Building a superpotential for a Coulomb-plus-logarithmic potential for bottomonium, one function at a time

In the continuum in three dimensions, H = −0.2∇² + V(r), in GeV and GeV⁻¹, for two quarks of mass 5, with V(r) = −0.1/r + 0.6 ln r. Bound the lowest level E with ℓ = 0 and with ℓ = 1 by factorizing H. Errors are relative to the kinetic energy.

Bounds are rounded outwards (lower ones down, upper ones up). Errors come from the printed numbers, unless stated otherwise.

For ℓ = 0 and any φ(r), let A = d/dr − 1/r + φ. On reduced radial functions H = 0.2A†A + L, where L = V + 0.2(φ′ + 2φ/r − φ²), so E ≥ inf L (Barta), as A†A ≥ 0. If the solution of Au = 0 has a finite norm and energy, it gives the upper bound ⟨L⟩. Maximizing inf L is a convex problem. Of 27 candidate terms, each step adds the one that does best and can be rounded and proved in interval arithmetic, with near ties going to the shorter formula. A few of the others, picked by rank, are compared with it, using unrounded and uncertified optima. The tables give each step's bounds, L at a few radii, and the time to round and prove the lower bound. Errors are measured from the middle of the node count's interval.

1. Alone, a constant leaves an error of 33%. Using 1/(5 + r) instead would make it 1.4 times as large, and using e^(−0.2r) instead would make it 1.4 times as large. With φ = 1.4, L = 0.46/r − 0.392 + 0.6 ln r ≥ 0.048, tightest at r ≈ 0.77. Here u = r exp(−1.4r).
2. Adding 1/(2 + r) removes 89% of the error. That gain would be 98% as large with r e^(−0.5r), 91% with e^(−0.5r) and under 1% with 1/r. With φ = 2.8 − 4.24/(2 + r), L = 1.02/r − 1.568 + 0.6 ln r − 1.696/(r(2 + r)) + 4.7488/(2 + r) − 2.74752/(2 + r)² ≥ 0.157, tightest at r ≈ 0.57 and 2.9. Here u = r (2 + r)^(4.24) exp(−2.8r).
3. Adding 1/(0.2 + r) removes 92% of the error. That gain would be 96% as large with r/√(0.25 + r²), 64% with r e^(−5r) and under 1% with 1/r. With φ = 2.686 − 3.665/(2 + r) − 0.1158/(0.2 + r), L = 0.9744/r − 1.4429192 + 0.6 ln r − 0.04632/(r(0.2 + r)) + 0.12441552/(0.2 + r) − 1.466/(r(2 + r)) + 3.937676/(2 + r) + 0.020478072/(0.2 + r)² − 0.1697628/((0.2 + r)(2 + r)) − 1.953445/(2 + r)² ≥ 0.1697, tightest at r ≈ 0.57 and 1.7.
4. Adding r/√(0.25 + r²) removes 70% of the error. That gain would be 96% as large with r e^(−2r). With φ = 2.6 − 3.67/(2 + r) − 0.0945/(0.2 + r) + 0.07572r/√(0.25 + r²), φ′ = 3.67/(2 + r)² + 2.3625/(1 + 5r)² + 0.15144/(1 + 4r²)^(3/2) and L ≥ 0.17052, tightest at r ≈ 0.56 and 1.4.
5. Adding r/√(4 + r²) removes 89% of the error. That gain would be 64% as large with r e^(−2r). With φ = 3.09 − 4.66/(2 + r) − 0.09377/(0.2 + r) + 0.03877r/√(0.25 + r²) − 0.28371r/√(4 + r²), φ′ = 4.66/(2 + r)² + 2.34425/(1 + 5r)² + 0.07754/(1 + 4r²)^(3/2) − 1.13484/(4 + r²)^(3/2) and L ≥ 0.170826, tightest at r ≈ 0.42, 0.92 and 1.9.

A validated node count gives 0.170864077 < E < 0.170864078, with a kinetic energy near 0.367.
step | lower | error | upper | error | L(0.1) | L(0.52) | L(0.96) | L(1.6) | L(3) | time
1 | 0.048 | 33% | 0.188 | 4.7% | 2.826 | 0.100 | 0.063 | 0.178 | 0.421 | 4 ms
2 | 0.157 | 3.8% | 0.17129 | 0.12% | 0.813 | 0.159 | 0.164 | 0.164 | 0.158 | 20 ms
3 | 0.1697 | 0.32% | 0.1708664 | 0.00063% | 0.1995 | 0.1698 | 0.1705 | 0.1698 | 0.1782 | 50 ms
4 | 0.17052 | 0.094% | 0.1708664 | 0.00063% | 0.17138 | 0.17053 | 0.17066 | 0.17065 | 0.1815 | 70 ms
5 | 0.170826 | 0.010% | 0.170864116 | 0.000010% | 0.170906 | 0.170830 | 0.170826 | 0.170844 | 0.17196 | 0.1 s

Refitting without one term multiplies the final unrounded error by 54 (a constant), 40 (1/(2 + r)), 40 (1/(0.2 + r)), 13 (r/√(0.25 + r²)) and 9.0 (r/√(4 + r²)). At step 5 the dual optimum (uncertified), the lowest-energy distribution that these terms can't rule out, puts probabilities 0.010, 0.202, 0.574 and 0.214 at r ≈ 0.106, 0.392, 0.950 and 1.90. Its ⟨r⟩ ≈ 1.03 and ⟨V⟩ ≈ −0.195 compare with the true 1.03 and −0.196.

For ℓ = 1, L = V + 0.2(φ′ + 4φ/r − φ²).

1. Alone, a constant leaves an error of 19%. Using 1/(5 + r) instead would make it 1.6 times as large, and using e^(−0.2r) instead would make it 1.8 times as large. With φ = 1.3, L = 0.94/r − 0.338 + 0.6 ln r ≥ 0.531, tightest at r ≈ 1.6. Here u = r² exp(−1.3r).
2. Adding 1/(2 + r) removes 98% of the error. That gain would be 99% as large with e^(−0.5r). With φ = 2.32 − 3.92/(2 + r), L = 1.756/r − 1.07648 + 0.6 ln r − 3.136/(r(2 + r)) + 3.63776/(2 + r) − 2.28928/(2 + r)² ≥ 0.5917, tightest at r ≈ 0.78 and 2.1. Here u = r² (2 + r)^(3.92) exp(−2.32r).
3. Adding r e^(−2r) removes 66% of the error. That gain would be 96% as large with r/√(4 + r²). With φ = 2.4 − 4.272/(2 + r) + 0.271r e^(−2r), L = 1.82/r − 1.152 + 0.6 ln r − 3.4176/(r(2 + r)) + 4.10112/(2 + r) − 2.7955968/(2 + r)² + 0.271e^(−2r) − 0.36856r e^(−2r) + 0.4630848r e^(−2r)/(2 + r) − 0.0146882r²e^(−4r) ≥ 0.59262, tightest at r ≈ 1.0 and 2.6.

A validated node count gives 0.59308434 < E < 0.59308435, with a kinetic energy near 0.332.
step | lower | error | upper | error | L(0.5) | L(1.1) | L(1.8) | L(2.6) | L(4) | time
1 | 0.531 | 19% | 0.604 | 3.3% | 1.126 | 0.574 | 0.537 | 0.597 | 0.729 | 4 ms
2 | 0.5917 | 0.42% | 0.593101 | 0.0050% | 0.5997 | 0.5927 | 0.5920 | 0.5926 | 0.6063 | 20 ms
3 | 0.59262 | 0.14% | 0.5930866 | 0.00068% | 0.59666 | 0.59264 | 0.59301 | 0.59263 | 0.59794 | 40 ms

At step 3 the dual optimum (uncertified), the lowest-energy distribution that these terms can't rule out, puts probabilities 0.484 and 0.516 at r ≈ 1.11 and 2.58. Its ⟨r⟩ ≈ 1.87 and ⟨V⟩ ≈ 0.260 compare with the true 1.86 and 0.261.

These factorizations alone put the excitation energy between 0.42175 and 0.42227.